Ground state of 3 logarithmic charges on the half-line x > −2 beside 2 fixed charges

3 classical unit charges move on the half-line x > −2, with the pair energy −ln|x − x′|. Each also has the energy U(x) = x − 3 ln|x + 2| − (1/2) ln|x|, from a uniform field, a charge 3 fixed at −2 and a charge 1/2 fixed at 0. Find the lowest energy E₀, and how many charges lie on each side of 0.

Bounds, including the cost of any other n, are rounded outwards (lower ones down, upper ones up). Gaps come from the printed bounds.

With the order fixed, and the number n of charges left of 0, every term is convex, so the energy lies above its tangent plane and a stationary point is that sector's minimum. Following Stieltjes, let y = Π(x − x_i). The force on x_i from the other mobile charges is y″/(2y′), and must equal U′ = 1 − 3/(x + 2) − (1/2)/x. So (x² + 2x)y″ + (−2x² + 3x + 2)y′ vanishes at all 3 zeros of y, and is a multiple of y. The leading power fixes the factor as −6x + λ, with λ still free.

Moving −6xy to the left leaves a tridiagonal eigenvalue problem for λ:
1 ↦ 6x
x ↦ 4x² + 3x + 2
x² ↦ 2x³ + 8x² + 8x
x³ ↦ 15x³ + 18x²
The leading minors of λ minus this matrix, by the three-term recursion, are
λ
λ² − 3λ − 12
λ³ − 11λ² − 20λ + 96
λ⁴ − 26λ³ + 109λ² + 504λ − 1008

The last has 4 real roots. Each gives a y with a different n, as isolating its zeros in interval arithmetic shows, so every sector is covered. Σx and E use the unrounded zeros.
λ | Σx | zeros | n | E, at least
−3.619 | 9.31 | 0.786, 2.738, 5.785 | 0 | −9.2414
1.634 | 6.683 | −0.676, 2.122, 5.238 | 1 | −9.296169
8.961 | 3.019 | −1.01, −0.269, 4.298 | 2 | −7.0835
19.024 | −2.012 | −1.241, −0.631, −0.14 | 3 | −1.7741
Each sector attains its E, so −9.296169 ≤ E₀ ≤ −9.296168, with n = 1. Any other n costs at least 0.054 more. For n = 1, y ≈ x³ − 6.683x² + 6.137x + 7.513.

Cluster bounds, for comparison. Averaging over all subsets of m charges, E is 6/(m(m − 1)) times the mean energy of a subset in the weaker field tU, with t = (m − 1)/2. The same equation gives a subset's minimum. The last column is the gap per pair, relative to the unit coupling.
m | t | best positions | minimum | factor | lower bound | gap
2 | 1/2 | 1.02, 5.155 | −3.35653 | 3 | −10.070 | 26%